Weighted Anderson clusters for a spin-(½, 1, 1, ½) Heisenberg strip with four sites and one octagon per cell

Each cell n ∈ ℤ has spins aₙ, bₙ, cₙ and dₙ of lengths ½, 1, 1 and ½ (ħ = 1), and

H = Σₙ [aₙ·bₙ + cₙ·dₙ + aₙ·aₙ₊₁ + dₙ·dₙ₊₁ + bₙ·cₙ].

Bound the ground-state energy per cell, e, by sharing each coupling among its copies in a finite cluster, equally and then optimally.

Gaps and percentage ranges come from the printed, rounded bounds, and the ranges are rounded outwards (lower ends down, upper ends up).

If the translates of K add up to H, then e is at least K's lowest level. All bounds are verified and rounded outwards. On the consecutive sites d₁, a₂, b₂, c₂, d₂, a₃ (written d₁…a₃), equal shares give

K = a₂·b₂ + c₂·d₂ + a₂·a₃ + d₁·d₂ + b₂·c₂.

The sectors of K begin at −4.0923 for total spin 0 (6 multiplets), −3.720 for 1 (13), −2.444 for 2 (11), −0.389 for 3 (5) and 2.5 for 4 (1). The lowest is a root of 8λ⁴ + 52λ³ + 70λ² − 41λ − 20. So e ≥ −4.093.

On c₁…a₃, equal shares give

K = a₂·b₂ + (1/2) (c₁·d₁ + c₂·d₂) + a₂·a₃ + d₁·d₂ + b₂·c₂.

The lowest sectors of K begin at −3.713 for total spin 0 (13 multiplets), −4.027 for 1 (30), −3.363 for 2 (29) and −1.968 for 3 (17). So e ≥ −4.027.

The lowest multiplet has ⟨c₁·d₁⟩ = −0.64 and ⟨c₂·d₂⟩ = −0.44. To first order, moving part of a positive coupling to a copy with a higher mean raises the level. Optimizing and rounding gives

K = a₂·b₂ + 0.3 c₁·d₁ + 0.7 c₂·d₂ + a₂·a₃ + d₁·d₂ + b₂·c₂.

The lowest sectors of K begin at −3.713 for total spin 0, −4.0074 for 1, −3.418 for 2 and −2.128 for 3. So e ≥ −4.008.

Matrix-product states of bond dimension χ give e ≤ −3.400 (χ = 2), −3.501 (χ = 4), −3.631 (χ = 8), −3.656 (χ = 16) and −3.664 (χ = 32 to 48). For 9 of the 15 clusters tried, picked by their results, the table has the lower bound with equal shares, that level's total spin, and the bound with optimized shares. A gap is the distance to −3.664 as a fraction of |e| ≈ 3.664.

cluster | spins | states | equal shares | total spin | gap | optimized | gap | time
d₁…a₃ | 6 | 144 | −4.093 | 0 | 12% | −4.093 | 12% | 0.01 s
c₁…a₃ | 7 | 432 | −4.027 | 1 | 9.9% | −4.008 | 9.4% | 0.02 s
a₁…d₂ | 8 | 1296 | −3.975 | 0 | 8.5% | −3.975 | 8.5% | 0.01 s
a₁…a₃ | 9 | 2592 | −3.863 | ½ | 5.4% | −3.844 | 4.9% | 0.09 s
d₁…d₃ | 9 | 2592 | −3.863 | ½ | 5.4% | −3.844 | 4.9% | 0.07 s
b₁…b₃ | 9 | 3888 | −3.994 | 1 | 9.0% | −3.946 | 7.7% | 0.08 s
c₁…c₃ | 9 | 3888 | −3.994 | 1 | 9.0% | −3.946 | 7.7% | 0.1 s
d₁…a₄ | 10 | 5184 | −3.783 | 1 | 3.2% | −3.748 | 2.3% | 0.1 s
c₁…a₄ | 11 | 15552 | −3.836 | 0 | 4.7% | −3.748 | 2.3% | 0.7 s

So −3.748 ≤ e ≤ −3.664. The lower bound comes from the row d₁…a₄, whose shares are listed below. The cluster b₁…b₃, which cuts a₁·b₁, a₁·a₂, d₀·d₁ on the left and a₃·a₄, d₂·d₃, b₃·c₃ on the right, leaves an optimized gap of 0.282, which is 1.6 times the 0.180 of d₁…d₃, which cuts c₁·d₁, a₁·a₂, d₀·d₁ on the left and a₃·a₄, d₃·d₄ on the right. On d₁…d₃ optimizing gains 0.019. With the rest kept equal, reweighting aₙ·bₙ alone recovers 1% of the unrounded gain; cₙ·dₙ alone, 69%; dₙ·dₙ₊₁ alone, 46%; bₙ·cₙ alone, 16% (separate gains need not add up).

On d₁…a₄, the rounded shares below, listed from left to right, prove e ≥ −3.748. At the optimum, some state of the lowest level gives all copies of a term one mean. The means are uncertified.

term | copies' means at equal shares | new shares | common mean at the optimum | trial state
aₙ·bₙ | −0.82, −0.67 | 0.36, 0.64 | −0.732 | −0.776
cₙ·dₙ | −0.67, −0.82 | 0.64, 0.36 | −0.732 | −0.776
aₙ·aₙ₊₁ | −0.26, −0.44 | 0.59, 0.41 | −0.328 | −0.252
dₙ·dₙ₊₁ | −0.44, −0.26 | 0.41, 0.59 | −0.328 | −0.252
bₙ·cₙ | −1.60, −1.60 | 0.5, 0.5 | −1.627 | −1.609

The classical energy is −2.5, so fluctuations deepen it by 46.5 to 50.0%. Linear spin-wave theory gives −3.5339, above [−3.748, −3.664].

With coupling J on bₙ·cₙ, the cluster c₁…a₃ has these rounded best shares. The upper bounds use χ ≤ 16.

J | equal-share bound | shares of cₙ·dₙ | e ≥ | e ≤
0.25 | −2.789 | 0.4, 0.6 | −2.787 | −2.534
0.5 | −3.173 | 0.4, 0.6 | −3.167 | −2.890
1.5 | −4.941 | 0.25, 0.75 | −4.910 | −4.482
2 | −5.886 | 0.25, 0.75 | −5.842 | −5.360